# Completing a square for each off-diagonal term: 3 electrons in 4 orbitals of BeN at 1.23 Å

BeN, with its nuclei 1.23 Å apart along z. We keep 3 electrons in 4 localized ROHF/cc-pVDZ orbitals of the doublet, and freeze the other 8. Filled in the mean field: 1 = σ(Be–N). Half filled: 2 = πy(Be–N). Empty: 3 = πx*(Be–N), 4 = σ*(Be–N). Only the repulsion integrals that round to at least 40 millihartree in size are kept, and the mean field of the others is included in h.

H = Σ h_pq E_pq + ½ Σ (pq|rs) (E_pq E_rs − δ_qr E_ps), where E_pq = a†_p↑ a_q↑ + a†_p↓ a_q↓. It is defined by these rounded integrals, in units of 5 millihartree, with h_pq = h_qp and (pq|rs) = (qp|rs) = (rs|pq). Any others are zero.
h11 = −444, h22 = −298, h33 = −207, h44 = −141, h14 = 46
(11|11) = 145, (11|22) = 118, (11|33) = 92, (11|44) = 93, (22|22) = 110, (22|33) = 81, (22|44) = 82, (33|33) = 80, (33|44) = 71, (44|44) = 71
(12|12) = 21, (14|14) = 15
(11|14) = −27, (22|14) = −19, (33|14) = −11, (44|14) = −11

Proved bounds are rounded outwards, the gaps between them come from the printed numbers, and a number after “at most” is rounded up. Means, estimates and other approximate numbers below are rounded one at a time, so a list of them can miss its exact total in the last digit, and one that shows as zero may just be small. The bounds and gains that are used to compare choices come from unrounded coefficients, so a proof with rounded ones can differ from them. Choices that are combined are tuned again together, so their gains do not simply add.

The aim is to bound the lowest energy E with two up and one down electron from below, by using the Cauchy–Schwarz inequality to trade every term that moves electrons for terms that only count them.

## A trial state

H is small enough to diagonalize numerically, so we use the ground state and its energy to choose a short trial state, allowing up to nine configurations and 30 determinants in all. For an upper bound, mix these configurations, where |2↑00⟩ means a†_1↑ a†_1↓ a†_2↑ acting on the vacuum, and so on:
φ1 = |2↑00⟩
φ2 = |0↑02⟩
The determinant |2↑00⟩ has the energy −2·444 − 298 + 145 + 2·118 − 21 = −826. By the Slater–Condon rules, the lower triangle of ⟨φi|H + 826|φj⟩ is
φ1: 0
φ2: 15, 481
Take ψ = 100 φ1 − 3 φ2. Then ⟨ψ|H + 826|ψ⟩ = −4671 and ⟨ψ|ψ⟩ = 10009, so E ≤ −826 − 4671/10009 ≤ −826.46.

## The terms to pay for

Write a1 = a_1↑ and b1 = a_1↓, x1 = a1†a1 and y1 = b1†b1 for their occupations, x1′ = 1 − x1, and so on. Let D be the part of H that is diagonal in these occupations. Measured from −826, D has the values
|2↑00⟩ 0, |20↑0⟩ 60, |↑200⟩ 111, |200↑⟩ 113, |↑↑↓0⟩ 147, |↓↑↑0⟩ 168, |↑↓↑0⟩ 168, |↑↑0↓⟩ 215, |↑↓0↑⟩ 221, |↑020⟩ 232, |↓↑0↑⟩ 236, |↑0↓↑⟩ 275, |↓0↑↑⟩ 290, |↑0↑↓⟩ 290, |02↑0⟩ 295, |↑002⟩ 342, |0↑20⟩ 356, |020↑⟩ 363, |0↓↑↑⟩ 414, |0↑↓↑⟩ 414, |0↑↑↓⟩ 414, |0↑02⟩ 481, |002↑⟩ 493, |00↑2⟩ 550

The amplitude of a single hop can depend on the other occupations. Wherever the hop can act, we can rewrite it by using x + x′ = 1 and the fixed numbers of electrons: the x add up to 2 and the y add up to 1. We choose the form whose pieces will be cheapest, which usually means factors that are rarely 1 in ψ:
a4†a1: 46 − 27 y1 − 19 x2 − 19 y2 − 11 x3 − 11 y3 − 11 y4 becomes 8 x2′ + 8 y2 + 16 y3 + 16 y4
b4†b1: 46 − 27 x1 − 19 x2 − 19 y2 − 11 x3 − 11 y3 − 11 x4 becomes 16 x1′ + 8 x2′

The rest of H is then Σ t (X + X†), with these terms.

| term | X | t | 2t ⟨X⟩ in ψ |
| --- | --- | --- | --- |
| 1 | a1†b2†b1a2 | 21 | 0.00 |
| 2 | a1†b4†b1a4 | 15 | 0.00 |
| 3 | a2†b2†b1a1 | 21 | 0.00 |
| 4 | a4†b4†b1a1 | 15 | −0.90 |
| 5 | x2′a4†a1 | 8 | 0.00 |
| 6 | y2a4†a1 | 8 | 0.00 |
| 7 | y3a4†a1 | 16 | 0.00 |
| 8 | y4a4†a1 | 16 | 0.00 |
| 9 | x1′b4†b1 | 16 | 0.00 |
| 10 | x2′b4†b1 | 8 | 0.00 |

## Choosing how to factor each term

If X = ±A†B, and α and β are positive with αβ ≥ t², then
α A†A + β B†B + t (X + X†) = (αA ± tB)†(αA ± tB)/α + (β − t²/α) B†B ≥ 0.
So the term can be traded for −α A†A − β B†B, which is diagonal. In a state where these two have the means p and q, the best ratio is α/β = q/p, and the trade costs 2|t| √(pq). We want the factoring with the smallest pq, among those with at most two fermion operators in each factor. To estimate p and q, use ψ, adding 0.001 to the probability of every determinant, without normalizing again, so that none is free.

Term 1, a1†b2†b1a2:
(b2a1)†(b1a2): ⟨x1y2⟩ ≈ 0.003 and ⟨x2y1⟩ ≈ 1.002, which costs about 2.30
−(b1†a1)†(b2†a2): ⟨x1y1′⟩ ≈ 0.009 and ⟨x2y2′⟩ ≈ 1.009, which costs about 4.00
(a2†a1)†(b2†b1): ⟨x1x2′⟩ ≈ 0.008 and ⟨y1y2′⟩ ≈ 1.005, which costs about 3.77
(b1†b2)†(a1†a2): ⟨y1′y2⟩ ≈ 0.006 and ⟨x1′x2⟩ ≈ 0.009, which costs about 0.31
−(a2†b2)†(a1†b1): ⟨x2′y2⟩ ≈ 0.003 and ⟨x1′y1⟩ ≈ 0.003, which costs about 0.13
(a2†b1†)†(a1†b2†): ⟨x2′y1′⟩ ≈ 0.009 and ⟨x1′y2′⟩ ≈ 0.010, which costs about 0.40
Take −(a2†b2)†(a1†b1).

Term 4, a4†b4†b1a1:
(b4a4)†(b1a1): ⟨x4y4⟩ ≈ 0.0039 and ⟨x1y1⟩ ≈ 1.0021, which costs about 1.88
−(b1†a4)†(b4†a1): ⟨x4y1′⟩ ≈ 0.0099 and ⟨x1y4′⟩ ≈ 1.0081, which costs about 3.00
(a1†a4)†(b4†b1): ⟨x1′x4⟩ ≈ 0.0089 and ⟨y1y4′⟩ ≈ 1.0051, which costs about 2.84
(b1†b4)†(a4†a1): ⟨y1′y4⟩ ≈ 0.0069 and ⟨x1x4′⟩ ≈ 1.0071, which costs about 2.50
−(a1†b4)†(a4†b1): ⟨x1′y4⟩ ≈ 0.0039 and ⟨x4′y1⟩ ≈ 1.0021, which costs about 1.88
(a1†b1†)†(a4†b4†): ⟨x1′y1′⟩ ≈ 0.0099 and ⟨x4′y4′⟩ ≈ 1.0081, which costs about 3.00
Take (b4a4)†(b1a1).

Term 7, y3a4†a1:
(b3a4)†(b3a1): ⟨x4y3⟩ ≈ 0.003 and ⟨x1y3⟩ ≈ 0.003, which costs about 0.10
−(a1†b3)†(a4†b3): ⟨x1′y3⟩ ≈ 0.003 and ⟨x4′y3⟩ ≈ 0.003, which costs about 0.10
(y3)†(a4†a1): ⟨y3⟩ ≈ 0.006 and ⟨x1x4′⟩ ≈ 1.007, which costs about 2.49
(a1†a4)†(y3): ⟨x1′x4⟩ ≈ 0.0089 and ⟨y3⟩ ≈ 0.0060, which costs about 0.23
Take (b3a4)†(b3a1).

Term 8, y4a4†a1:
(b4a4)†(b4a1): ⟨x4y4⟩ ≈ 0.004 and ⟨x1y4⟩ ≈ 0.003, which costs about 0.11
−(a1†b4)†(a4†b4): ⟨x1′y4⟩ ≈ 0.004 and ⟨x4′y4⟩ ≈ 0.003, which costs about 0.11
(y4)†(a4†a1): ⟨y4⟩ ≈ 0.0069 and ⟨x1x4′⟩ ≈ 1.0071, which costs about 2.67
(a1†a4)†(y4): ⟨x1′x4⟩ ≈ 0.009 and ⟨y4⟩ ≈ 0.007, which costs about 0.25
Take (b4a4)†(b4a1).

## Balancing the squares

Factor the other terms by the same rule. The bound will be the lowest value of what is left of D, so no determinant may be lowered too far. Each proof is tuned with a small margin for rounding and a slight preference for small α and β, which can lower its bound a little. With the ratios that suit ψ, |2↑00⟩ would be left at about −0.9. Shifting the ratios numerically, to make the lowest value as high as possible, gives these.

| term | t | X | α A†A | β B†B | slack in ψ |
| --- | --- | --- | --- | --- | --- |
| 1 | 21 | −(a2†b2)†(a1†b1) | 21 x2′y2 | 21 x1′y1 | 0.00 |
| 2 | 15 | (b4a1)†(b1a4) | 3.64 x1y4 | 61.9 x4y1 | 0.00 |
| 3 | 21 | −(a1†b2)†(a2†b1) | 25 x1′y2 | 17.64 x2′y1 | 0.00 |
| 4 | 15 | (b4a4)†(b1a1) | 304 x4y4 | 0.75 x1y1 | 0.12 |
| 5 | 8 | (a1†a2†)†(a2†a4†) | 8 x1′x2′ | 8 x2′x4′ | 0.00 |
| 6 | 8 | (b2a4)†(b2a1) | 8 x4y2 | 8 x1y2 | 0.00 |
| 7 | 16 | (b3a4)†(b3a1) | 16 x4y3 | 16 x1y3 | 0.00 |
| 8 | 16 | (b4a4)†(b4a1) | 16 x4y4 | 16 x1y4 | 0.01 |
| 9 | 16 | (a1†b4)†(a1†b1) | 16 x1′y4 | 16 x1′y1 | 0.01 |
| 10 | 8 | (a2†b4)†(a2†b1) | 1.94 x2′y4 | 33 x2′y1 | 0.00 |

What is left of D is
|2↑00⟩ −0.75, |20↑0⟩ 0.61, |↑200⟩ 103, |200↑⟩ −0.29, |↑↑↓0⟩ 131, |↓↑↑0⟩ 131, |↑↓↑0⟩ 131, |↑↑0↓⟩ 195.36, |↑↓0↑⟩ 184, |↑020⟩ 208, |↓↑0↑⟩ 137.1, |↑0↓↑⟩ 243, |↓0↑↑⟩ 132.46, |↑0↑↓⟩ 260.42, |02↑0⟩ 270, |↑002⟩ 0.42, |0↑20⟩ 356, |020↑⟩ 330, |0↓↑↑⟩ 352, |0↑↓↑⟩ 398, |0↑↑↓⟩ 398, |0↑02⟩ 145, |002↑⟩ 469, |00↑2⟩ 204.06
Its lowest value gives E ≥ −826 − 0.75 = −826.75. That is at most 0.29 below the upper bound. The slacks in the table account for 0.14, and determinants that are left above the lowest for 0.13. Rounding accounts for the remaining 0.02.

## Looking for better squares

No ratios can do much better with these squares, because they can't rule out a mixture of determinants with about these probabilities, in which the terms lower the energy by as much as the squares allow:
|2↑00⟩ 0.998, |200↑⟩ 0.00010, |↑002⟩ 0.0024
These are rounded, and any under 0.000001 are left out, so they may not add up to exactly 1.

A new square can help only if it rules that mixture out.
- Another factoring can help only if its pq is smaller for the mixture.
- Putting 1 = a†a + aa† between A† and B, for any spin orbital, gives factors with one more fermion operator, which lower fewer determinants.
- A square of two products lets its term lower the energy, whatever its sign in ψ. If the term doesn't really lower the energy, add a third product that cancels the other two on ψ. Its cross terms change other terms' coefficients.

For each term, we scan all the other factorings, and all the ways to insert 1 just once in its present factoring, to find which cost least for the mixture. We also scan the terms' factors for a third product that cancels well. The candidates are the most promising few of each kind, judged by their costs and by the terms' signs in ψ.

With the best unrounded ratios, the squares so far give about −826.74. Here are the candidates that the scan picks, with costs from the unrounded probabilities, and each with the rise from that when all the ratios are balanced again (computed, not proved).
1. Insert x1 + x1′ in term 2, for −(x1b4)†(a1†b1a4). Its cost for the mixture goes from 0.01 to 0.00. Rise: 0.01.
2. Factor some of term 4 as (a1†a4)†(b4†b1). Its cost for the mixture goes from 1.47 to 0.00. Rise: 0.26.
3. Insert x1 + x1′ in term 4, for −(a1†b4a4)†(x1b1). Its cost for the mixture goes from 1.47 to 0.00. Rise: 0.27.
4. Factor some of term 8 as −(a1†b4)†(a4†b4). Its cost for the mixture goes from 0.08 to 0.00. Rise: 0.07.
5. Insert x1 + x1′ in term 8, for −(a1†b4a4)†(x1b4). Its cost for the mixture goes from 0.08 to 0.00. Rise: 0.07.
We add them in turn, largest rise first, and keep up to four that each gain more than 0.03 plus 6% of the gap to the upper bound, both alone and on top of those already kept. If together they close less than 15% of that gap, we keep none.
Take candidate 3, for a bound of about −826.47.

We scan again, and try five candidates, but none raises the bound by as much as 0.01 (computed, not proved).

## The improved proof

| term | t | X | α A†A | β B†B | slack in ψ |
| --- | --- | --- | --- | --- | --- |
| 1 | 21 | −(a2†b2)†(a1†b1) | 21 x2′y2 | 21 x1′y1 | 0.00 |
| 2 | 15 | (b4a1)†(b1a4) | 15 x1y4 | 15 x4y1 | 0.00 |
| 3 | 21 | −(a1†b2)†(a2†b1) | 21 x1′y2 | 21 x2′y1 | 0.00 |
| 4 | 15 | −(a1†b4a4)†(x1b1) | 470 x1′x4y4 | 0.48 x1y1 | 0.00 |
| 5 | 8 | (a1†a2†)†(a2†a4†) | 8 x1′x2′ | 8 x2′x4′ | 0.00 |
| 6 | 8 | (b2a4)†(b2a1) | 8 x4y2 | 8 x1y2 | 0.00 |
| 7 | 16 | (b3a4)†(b3a1) | 16 x4y3 | 16 x1y3 | 0.00 |
| 8 | 16 | (b4a4)†(b4a1) | 5.02 x4y4 | 51 x1y4 | 0.00 |
| 9 | 16 | (a1†b4)†(a1†b1) | 5.02 x1′y4 | 51 x1′y1 | 0.00 |
| 10 | 8 | (a2†b4)†(a2†b1) | 8 x2′y4 | 8 x2′y1 | 0.00 |

What is left of D is
|2↑00⟩ −0.48, |20↑0⟩ 22.52, |↑200⟩ 103, |200↑⟩ 68.52, |↑↑↓0⟩ 131, |↓↑↑0⟩ 96, |↑↓↑0⟩ 131, |↑↑0↓⟩ 149, |↑↓0↑⟩ 184, |↑020⟩ 208, |↓↑0↑⟩ 149, |↑0↓↑⟩ 243, |↓0↑↑⟩ 166, |↑0↑↓⟩ 208, |02↑0⟩ 274, |↑002⟩ 262.98, |0↑20⟩ 356, |020↑⟩ 334, |0↓↑↑⟩ 356, |0↑↓↑⟩ 398, |0↑↑↓⟩ 408.98, |0↑02⟩ 0.96, |002↑⟩ 469, |00↑2⟩ 53.96
Its lowest value gives E ≥ −826 − 0.48 = −826.48. That is at most 0.02 below the upper bound. The slacks in the table account for 0.00, and determinants that are left above the lowest for 0.00. Rounding accounts for the remaining 0.02.

## Result

So −826.48 ≤ E ≤ −826.46 is proved for this Hamiltonian. The window is 0.02 wide (about 0.10 millihartree), against the 0.46 by which the upper bound lies below the lowest determinant. Diagonalizing in floating point gives E ≈ −826.47, which isn't part of the proof.

# The same method for 4 electrons in 4 orbitals of the benzenium ion

The benzenium ion (C₆H₇⁺, SMILES C1=C[CH+]C=CC1, with its heavy atoms numbered from the left). Bond lengths in Å: C1–C2 1.37; C2–C3 1.40. We keep 4 electrons in 4 localized RHF/6-31G orbitals, and freeze the other 38. Filled in the mean field: 1 = σ(C2–C3), 2 = π(C1–C2–C3). Empty: 3 = π*(C1–C2), 4 = σ*(C2–C3). Only the repulsion integrals that round to at least 40 millihartree in size are kept, and the mean field of the others is included in h.

H = Σ h_pq E_pq + ½ Σ (pq|rs) (E_pq E_rs − δ_qr E_ps), where E_pq = a†_p↑ a_q↑ + a†_p↓ a_q↓. It is defined by these rounded integrals, in units of 10 millihartree, with h_pq = h_qp and (pq|rs) = (qp|rs) = (rs|pq). Any others are zero.
h11 = −261, h22 = −183, h33 = −138, h44 = −145, h14 = −10, h23 = 21
(11|11) = 74, (11|22) = 42, (11|33) = 35, (11|44) = 67, (22|22) = 41, (22|33) = 41, (22|44) = 42, (33|33) = 49, (33|44) = 36, (44|44) = 66
(12|12) = 4, (14|14) = 15, (23|23) = 11
(11|23) = −11, (22|14) = 5, (33|14) = 6, (33|23) = 5, (44|23) = −10

The aim is to bound the lowest energy E with two up and two down electrons from below, by using the Cauchy–Schwarz inequality to trade every term that moves electrons for terms that only count them.

## A trial state

H is small enough to diagonalize numerically, so we use the ground state and its energy to choose a short trial state, allowing up to nine configurations and 30 determinants in all. For an upper bound, mix these configurations, where |2↑↓0⟩ means a†_1↑ a†_1↓ a†_2↑ a†_3↓ acting on the vacuum, and so on:
φ1 = |2200⟩
φ2 = |2020⟩
φ3 = |0202⟩
φ4 = |2↑↓0⟩ − |2↓↑0⟩
The determinant |2200⟩ has the energy −2·261 − 2·183 + 74 + 41 + 4·42 − 2·4 = −613. By the Slater–Condon rules, the lower triangle of ⟨φi|H + 613|φj⟩ is
φ1: 0
φ2: 11, 78
φ3: 15, 0, 232
φ4: −2, 8, 0, 92
Take ψ = 50 φ1 − 7 φ2 − 3 φ3 + 2 φ4. Then ⟨ψ|H + 613|ψ⟩ = −6546 and ⟨ψ|ψ⟩ = 2566, so E ≤ −613 − 6546/2566 ≤ −615.55.

## The terms to pay for

The ground state can be taken even or odd under reversing all spins. Then a term and its mirror image have the same mean, so we add their coefficients, and we average over each determinant and its mirror image. Measured from −613, D has the values
|2200⟩ 0, |2↑↓0⟩ 35, |↑2↓0⟩ 75, |2020⟩ 78, |2↑0↓⟩ 78, |20↑↓⟩ 107, |↑20↓⟩ 113, |↑↓↓↑⟩ 123, |↑↓20⟩ 125, |↑↑↓↓⟩ 145, |↑↓↑↓⟩ 149, |2002⟩ 179, |↑02↓⟩ 189, |↑↓02⟩ 190, |02↑↓⟩ 196, |0220⟩ 203, |↑0↓2⟩ 216, |0202⟩ 232, |0↑2↓⟩ 243, |0↑↓2⟩ 265, |0022⟩ 306

The amplitude of a single hop can depend on the other occupations. Wherever the hop can act, we can rewrite it by using x + x′ = 1 and the fixed numbers of electrons: the x add up to 2 and the y add up to 2. We choose the form whose pieces will be cheapest, which usually means factors that are rarely 1 in ψ:
a3†a2: 42 − 22 x1 − 22 y1 + 10 y3 − 20 x4 − 20 y4 becomes 2 x1′ + 22 y1′ − 2 y3′ + 8 y3 − 20 y4
a4†a1: −20 + 10 x2 + 10 y2 + 12 x3 + 12 y3 becomes 10 y1′ + 2 x2′ + 2 y3 − 10 y4

The rest of H is then Σ t (X + X†), with these terms.

| term | X | t | 2t ⟨X⟩ in ψ |
| --- | --- | --- | --- |
| 1 | a1†b2†b1a2 | 4 | 0.00 |
| 2 | a1†b4†b1a4 | 15 | 0.00 |
| 3 | a2†b2†b1a1 | 4 | 0.00 |
| 4 | a2†b3†b2a3 | 11 | 0.03 |
| 5 | a3†b3†b2a2 | 11 | −3.00 |
| 6 | a4†b4†b1a1 | 15 | −1.75 |
| 7 | x1′a3†a2 | 2 | 0.00 |
| 8 | y1′a3†a2 | 22 | 0.00 |
| 9 | y3a3†a2 | 8 | −0.09 |
| 10 | y3′a3†a2 | −2 | −0.16 |
| 11 | y4a3†a2 | −20 | 0.00 |
| 12 | y1′a4†a1 | 10 | 0.00 |
| 13 | x2′a4†a1 | 2 | 0.00 |
| 14 | y3a4†a1 | 2 | 0.00 |
| 15 | y4a4†a1 | −10 | 0.00 |

## Choosing how to factor each term

Term 2, a1†b4†b1a4:
(b4a1)†(b1a4): ⟨x1y4⟩ ≈ 0.009 and ⟨x4y1⟩ ≈ 0.009, which costs about 0.27
−(b1†a1)†(b4†a4): ⟨x1y1′⟩ ≈ 0.009 and ⟨x4y4′⟩ ≈ 0.009, which costs about 0.27
(a4†a1)†(b4†b1): ⟨x1x4′⟩ ≈ 1.00849 and ⟨y1y4′⟩ ≈ 1.00849, which costs about 30.25
(b1†b4)†(a1†a4): ⟨y1′y4⟩ ≈ 0.0155 and ⟨x1′x4⟩ ≈ 0.0155, which costs about 0.47
−(a4†b4)†(a1†b1): ⟨x4′y4⟩ ≈ 0.009 and ⟨x1′y1⟩ ≈ 0.009, which costs about 0.27
(a4†b1†)†(a1†b4†): ⟨x4′y1′⟩ ≈ 0.009 and ⟨x1′y4′⟩ ≈ 0.009, which costs about 0.27
Take (b4a1)†(b1a4).

Term 5, a3†b3†b2a2:
(b3a3)†(b2a2): ⟨x3y3⟩ ≈ 0.028 and ⟨x2y2⟩ ≈ 0.987, which costs about 3.66
−(b2†a3)†(b3†a2): ⟨x3y2′⟩ ≈ 0.028 and ⟨x2y3′⟩ ≈ 0.987, which costs about 3.66
(a2†a3)†(b3†b2): ⟨x2′x3⟩ ≈ 0.0327 and ⟨y2y3′⟩ ≈ 0.9913, which costs about 3.96
(b2†b3)†(a3†a2): ⟨y2′y3⟩ ≈ 0.0327 and ⟨x2x3′⟩ ≈ 0.9913, which costs about 3.96
−(a2†b3)†(a3†b2): ⟨x2′y3⟩ ≈ 0.028 and ⟨x3′y2⟩ ≈ 0.987, which costs about 3.66
(a2†b2†)†(a3†b3†): ⟨x2′y2′⟩ ≈ 0.028 and ⟨x3′y3′⟩ ≈ 0.987, which costs about 3.66
Take (b3a3)†(b2a2).

Term 6, a4†b4†b1a1:
(b4a4)†(b1a1): ⟨x4y4⟩ ≈ 0.0125 and ⟨x1y1⟩ ≈ 1.0055, which costs about 3.36
−(b1†a4)†(b4†a1): ⟨x4y1′⟩ ≈ 0.0125 and ⟨x1y4′⟩ ≈ 1.0055, which costs about 3.36
(a1†a4)†(b4†b1): ⟨x1′x4⟩ ≈ 0.0155 and ⟨y1y4′⟩ ≈ 1.0085, which costs about 3.75
(b1†b4)†(a4†a1): ⟨y1′y4⟩ ≈ 0.0155 and ⟨x1x4′⟩ ≈ 1.0085, which costs about 3.75
−(a1†b4)†(a4†b1): ⟨x1′y4⟩ ≈ 0.0125 and ⟨x4′y1⟩ ≈ 1.0055, which costs about 3.36
(a1†b1†)†(a4†b4†): ⟨x1′y1′⟩ ≈ 0.0125 and ⟨x4′y4′⟩ ≈ 1.0055, which costs about 3.36
Take (b4a4)†(b1a1).

Term 8, y1′a3†a2:
(b1†a3)†(b1†a2): ⟨x3y1′⟩ ≈ 0.0090 and ⟨x2y1′⟩ ≈ 0.0125, which costs about 0.47
−(a2†b1†)†(a3†b1†): ⟨x2′y1′⟩ ≈ 0.0090 and ⟨x3′y1′⟩ ≈ 0.0125, which costs about 0.47
(y1′)†(a3†a2): ⟨y1′⟩ ≈ 0.0215 and ⟨x2x3′⟩ ≈ 0.9913, which costs about 6.42
(a2†a3)†(y1′): ⟨x2′x3⟩ ≈ 0.0327 and ⟨y1′⟩ ≈ 0.0215, which costs about 1.17
Take (b1†a3)†(b1†a2).

Term 9, y3a3†a2:
(b3a3)†(b3a2): ⟨x3y3⟩ ≈ 0.028 and ⟨x2y3⟩ ≈ 0.011, which costs about 0.28
−(a2†b3)†(a3†b3): ⟨x2′y3⟩ ≈ 0.028 and ⟨x3′y3⟩ ≈ 0.011, which costs about 0.28
(y3)†(a3†a2): ⟨y3⟩ ≈ 0.0387 and ⟨x2x3′⟩ ≈ 0.9913, which costs about 3.13
(a2†a3)†(y3): ⟨x2′x3⟩ ≈ 0.033 and ⟨y3⟩ ≈ 0.039, which costs about 0.57
Take (b3a3)†(b3a2).

## Balancing the squares

Factor the other terms by the same rule. With the ratios that suit ψ, |2002⟩ would be left at about −10.1. Shifting the ratios numerically, to make the lowest value as high as possible, gives these.

| term | t | X | α A†A | β B†B | slack in ψ |
| --- | --- | --- | --- | --- | --- |
| 1 | 4 | (a2†b1†)†(a1†b2†) | 4 x2′y1′ | 4 x1′y2′ | 0.00 |
| 2 | 15 | (b4a1)†(b1a4) | 15 x1y4 | 15 x4y1 | 0.00 |
| 3 | 4 | (a1†b1†)†(a2†b2†) | 24 x1′y1′ | 0.67 x2′y2′ | 0.10 |
| 4 | 11 | (b3a2)†(b2a3) | 11 x2y3 | 11 x3y2 | 0.07 |
| 5 | 11 | (b3a3)†(b2a2) | 74.7 x3y3 | 1.62 x2y2 | 0.01 |
| 6 | 15 | (b4a4)†(b1a1) | 129 x4y4 | 1.75 x1y1 | 0.44 |
| 7 | 2 | −(a1†a2†)†(a1†a3†) | 1.43 x1′x2′ | 2.8 x1′x3′ | 0.01 |
| 8 | 22 | (b1†a3)†(b1†a2) | 14.24 x3y1′ | 34 x2y1′ | 0.12 |
| 9 | 8 | (b3a3)†(b3a2) | 3.43 x3y3 | 18.7 x2y3 | 0.01 |
| 10 | −2 | (b3†a3)†(b3†a2) | 31 x3y3′ | 0.13 x2y3′ | 0.02 |
| 11 | −20 | (b4a3)†(b4a2) | 14.29 x3y4 | 28 x2y4 | 0.10 |
| 12 | 10 | (b1†a4)†(b1†a1) | 4.21 x4y1′ | 23.8 x1y1′ | 0.01 |
| 13 | 2 | (a1†a2†)†(a2†a4†) | 11 x1′x2′ | 0.37 x2′x4′ | 0.01 |
| 14 | 2 | (b3a4)†(b3a1) | 11 x4y3 | 0.37 x1y3 | 0.01 |
| 15 | −10 | (b4a4)†(b4a1) | 9.71 x4y4 | 10.3 x1y4 | 0.03 |

What is left of D is
|2200⟩ −3.5, |2↑↓0⟩ −2.97, |↑2↓0⟩ 8.38, |2020⟩ −3.29, |2↑0↓⟩ 42.035, |20↑↓⟩ 55.915, |↑20↓⟩ 46.8, |↑↓↓↑⟩ 62.6, |↑↓20⟩ 3.13, |↑↑↓↓⟩ 39.7, |↑↓↑↓⟩ 55.75, |2002⟩ −2.43, |↑02↓⟩ 47.8, |↑↓02⟩ −2.33, |02↑↓⟩ 63.195, |0220⟩ 10.31, |↑0↓2⟩ 3.92, |0202⟩ −1.47, |0↑2↓⟩ 50.315, |0↑↓2⟩ −0.15, |0022⟩ 0.32
Its lowest value gives E ≥ −613 − 3.5 = −616.5. That is at most 0.95 below the upper bound. The slacks in the table account for 0.94, and determinants that are left above the lowest for 0.01.

## Looking for better squares

No ratios can do much better with these squares, because they can't rule out a mixture of determinants with about these probabilities, each including its mirror image, in which the terms lower the energy by as much as the squares allow:
|2200⟩ 0.959, |2↑↓0⟩ 0.0073, |2020⟩ 0.020, |2002⟩ 0.012, |↑↓02⟩ 0.00029, |0202⟩ 0.00013, |0↑↓2⟩ 0.00020, |0022⟩ 0.00054
These are rounded, and any under 0.000001 are left out, so they may not add up to exactly 1.

With the best unrounded ratios, the squares so far give about −616.47. Here are the candidates that the scan picks, with costs from the unrounded probabilities, and each with the rise from that when all the ratios are balanced again (computed, not proved).
1. Factor some of term 2 as −(b1†a1)†(b4†a4). Its cost for the mixture goes from 0.37 to 0.00. Rise: 0.22.
2. Insert x4 + x4′ in term 2, for −(a4†b4a1)†(x4b1). Its cost for the mixture goes from 0.37 to 0.00. Rise: 0.22.
3. Square b3a2 + b2a3 + 0.57 b3a3 for term 4. That term's full cost for the mixture is 0.08, and it contributes 0.03 in ψ. Rise: 0.07.
4. Factor some of term 6 as (a1†b1†)†(a4†b4†). Its cost for the mixture goes from 3.46 to 0.88. Rise: 0.29.
5. Insert x1 + x1′ in term 6, for −(a1†b4a4)†(x1b1). Its cost for the mixture goes from 3.46 to 0.95. Rise: 0.33.
6. Square b3a3 + b3a2 + 2.5 b2a3 for term 9. That term's full cost for the mixture is 0.14, and it contributes −0.09 in ψ. Rise: 0.06.
7. Insert x4 + x4′ in term 15, for −(x4b4)†(a4†b4a1). Its cost for the mixture goes from 0.26 to 0.00. Rise: 0.21.
Take candidate 5, for a bound of about −616.14.

We scan again, and try seven candidates, but none adds enough to keep. The best would raise the bound by about 0.08 (computed, not proved).

## The improved proof

| term | t | X | α A†A | β B†B | slack in ψ |
| --- | --- | --- | --- | --- | --- |
| 1 | 4 | (a2†b1†)†(a1†b2†) | 4 x2′y1′ | 4 x1′y2′ | 0.00 |
| 2 | 15 | (b4a1)†(b1a4) | 15 x1y4 | 15 x4y1 | 0.00 |
| 3 | 4 | (a1†b1†)†(a2†b2†) | 6.64 x1′y1′ | 2.41 x2′y2′ | 0.07 |
| 4 | 11 | (b3a2)†(b2a3) | 11 x2y3 | 11 x3y2 | 0.07 |
| 5 | 11 | (b3a3)†(b2a2) | 71.7 x3y3 | 1.69 x2y2 | 0.02 |
| 6 | 15 | −(a1†b4a4)†(x1b1) | 167 x1′x4y4 | 1.35 x1y1 | 0.18 |
| 7 | 2 | −(a1†a2†)†(a1†a3†) | 1.66 x1′x2′ | 2.41 x1′x3′ | 0.01 |
| 8 | 22 | (b1†a3)†(b1†a2) | 17.48 x3y1′ | 27.7 x2y1′ | 0.10 |
| 9 | 8 | (b3a3)†(b3a2) | 3.54 x3y3 | 18.1 x2y3 | 0.01 |
| 10 | −2 | (b3†a3)†(b3†a2) | 31 x3y3′ | 0.13 x2y3′ | 0.02 |
| 11 | −20 | (b4a3)†(b4a2) | 16.6 x3y4 | 24.1 x2y4 | 0.08 |
| 12 | 10 | (b1†a4)†(b1†a1) | 2.68 x4y1′ | 37.4 x1y1′ | 0.01 |
| 13 | 2 | (a1†a2†)†(a2†a4†) | 4.25 x1′x2′ | 0.95 x2′x4′ | 0.02 |
| 14 | 2 | (b3a4)†(b3a1) | 4.25 x4y3 | 0.95 x1y3 | 0.02 |
| 15 | −10 | (b4a4)†(b4a1) | 1.13 x4y4 | 88.9 x1y4 | 0.00 |

What is left of D is
|2200⟩ −3.17, |2↑↓0⟩ −2.85, |↑2↓0⟩ 4.67, |2020⟩ −2.9, |2↑0↓⟩ 5.085, |20↑↓⟩ 16.915, |↑20↓⟩ 5.925, |↑↓↓↑⟩ 60.445, |↑↓20⟩ −2.68, |↑↑↓↓⟩ 1.97, |↑↓↑↓⟩ 10.455, |2002⟩ 55.21, |↑02↓⟩ 6.13, |↑↓02⟩ 8.56, |02↑↓⟩ 90.595, |0220⟩ 34.15, |↑0↓2⟩ 16.115, |0202⟩ −1.48, |0↑2↓⟩ 78.97, |0↑↓2⟩ −1.225, |0022⟩ −1.34
Its lowest value gives E ≥ −613 − 3.17 = −616.17. That is at most 0.62 below the upper bound. The slacks in the table account for 0.61, and determinants that are left above the lowest for 0.01.

## Result

So −616.17 ≤ E ≤ −615.55 is proved for this Hamiltonian. The window is 0.62 wide (about 6.2 millihartree), against the 2.55 by which the upper bound lies below the lowest determinant. Diagonalizing in floating point gives E ≈ −615.59, which isn't part of the proof.